Bounds along a uniform stretch of LiH₃⁴⁺ (line)

Two electrons move in the continuum around fixed nuclei: H(1), Li, H(2) and H(3) lie on a line in that order, with spacing R. In atomic units Ĥ = h₁ + h₂ + 1/r₁₂ + 9.3333…/R, with h = −∇²/2 − 1/r_H(1) − 3/r_Li − 1/r_H(2) − 1/r_H(3), and the last term of Ĥ is the Coulomb energy among the centres. A third electron is also added, with its own h and repulsions. The point group is C∞v, of whose rotations about the z axis only multiples of 45° are used to sort the states. Enclose the lowest singlet, triplet, doublet and quartet at R = 0.8, 1.5 and 2.5, and the two-electron levels between those sizes.

Bounds are rounded outwards (lower ones down, upper ones up), with a²L rounded down and the tangents' coefficients up. Gaps come from the printed numbers.

Certified lower bounds on the lowest few levels of h are:

R | 1σ | 2σ | 3σ | 1π
0.8 | −7.611 | −4.239 | −3.155 | −3.160
1.5 | −6.171 | −3.189 | −2.750 | −2.510
2.5 | −5.502 | −2.388 | −2.211 | −2.050

The electrons' repulsion is positive, so filling those levels gives a lower bound, called bare. Bazley's bound restores part of the repulsion, by the Cauchy–Schwarz inequality 1/r₁₂ ≥ (Q r₁₂ Q)⁻¹ on a set Q of orbital pairs. Correlated Gaussians give the upper bound. If that lies below Bazley's bound ρ on the next level of the same symmetry (or a later one, if several are treated together), their residual, weighted by the inverse kinetic energy, gives a third lower bound (Temple and Lehmann). The lowest singlet has no node and so is totally symmetric, while for other spins the lower bounds are taken over every symmetry and Gaussians are tried in the likeliest. The leading configurations' weights are uncertified. These first tables omit the Coulomb energy among the centres, and give in brackets the gap to the upper bound as a share of the trial function's mean electron repulsion W.

R | lowest singlet found | W | bare | Bazley | ρ | best enclosure
0.8 | ¹Σ⁺ (1σ)² 97% | 1.639 | −15.222 | −13.582 (8.4%) | −10.854 | [−13.4447822, −13.4447553] (0.0016%)
1.5 | ¹Σ⁺ (1σ)² 96% | 1.560 | −12.342 | −10.761 (8.6%) | −8.659 | [−10.6270936, −10.6270833] (0.00066%)
2.5 | ¹Σ⁺ (1σ)² 96% | 1.566 | −11.004 | −9.434 (9.8%) | −7.379 | [−9.2812951, −9.2812781] (0.0011%)

R | lowest triplet found | W | bare | Bazley | ρ | best enclosure
0.8 | ³Σ⁺ 1σ 2σ 98% | 0.811 | −11.850 | −11.022 (2.7%) | −10.024 | [−11.000733, −11.000370] (0.045%)
1.5 | ³Σ⁺ 1σ 2σ 95% | 0.599 | −9.360 | −8.722 (1.1%) | −8.286 | [−8.715569, −8.715136] (0.072%)
2.5 | ³Σ⁺ 1σ 2σ 89%, 1σ 4σ 6% | 0.442 | −7.890 | −7.399 (1.6%) | −7.196 | [−7.392540, −7.392110] (0.097%)

R | lowest doublet found | W | bare | Bazley | ρ | best enclosure
0.8 | ²Σ⁺ | 3.171 | −19.461 | −16.151 (5.7%) | −15.253 | [−16.0028, −15.9717] (0.98%)
1.5 | ²Σ⁺ | 2.594 | −15.531 | −12.736 (5.6%) | −12.257 | [−12.6228, −12.5913] (1.2%)
2.5 | ²Σ⁺ | 2.290 | −13.392 | −10.925 (6.9%) | −10.665 | [−10.8066, −10.7659] (1.8%)

R | lowest quartet found | W | bare | Bazley | ρ | best enclosure
0.8 | ⁴Σ⁺ | 1.984 | −15.010 | −12.925 (2.1%) | −12.198 | [−12.9112, −12.8825] (1.4%)
1.5 | ⁴Σ⁺ | 1.510 | −12.110 | −10.488 (1.0%) | −9.939 | [−10.488, −10.4726] (1.0%)
2.5 | ⁴Σ⁺ | 1.113 | −10.101 | −8.853 (1.4%) | −8.501 | [−8.853, −8.8378] (1.4%)

R | triplet − singlet with Bazley's bounds | with the best
0.8 | [2.4227553, 2.581630] | [2.4440223, 2.4444122]
1.5 | [1.9050833, 2.045864] | [1.9115143, 1.9119576]
2.5 | [1.8822781, 2.041890] | [1.8887381, 1.8891851]

Scaling lengths by R turns R²Ĥ into a kinetic energy plus R times a fixed potential, so for the total energy R²E is concave. At each size a, adding the centres' unrounded energy gives totals L ≤ E ≤ U. Chords of a²L bound R²E from below, and the trial function, of kinetic energy T, gives the tangent a²T + a(U − T)R from above. U is raised by 0.0001, which covers the rounding of T for R ≥ a/2.

a | singlet [L, U] | T | a²L | tangent | halfway to the next size
0.8 | [−1.7782, −1.7779] | 7.8384 | −1.1381 | 5.0166 − 7.6930R | E(1.15) ∈ [−4.2, −2.8]
1.5 | [−4.4049, −4.4047] | 7.2564 | −9.9111 | 16.3269 − 17.4916R | E(2) ∈ [−5.58, −4.66]
2.5 | [−5.5480, −5.5478] | 7.2734 | −34.6750 | 45.4588 − 32.0530R | —

a | triplet [L, U] | T | a²L | tangent | halfway to the next size
0.8 | [0.6659, 0.6664] | 6.8652 | 0.4261 | 4.3938 − 4.9590R | E(1.15) ∈ [−1.96, −1.00]
1.5 | [−2.4934, −2.4928] | 5.6648 | −5.6102 | 12.7458 − 12.2364R | E(2) ∈ [−3.57, −2.94]
2.5 | [−3.6593, −3.6586] | 5.2255 | −22.8707 | 32.6594 − 22.2102R | —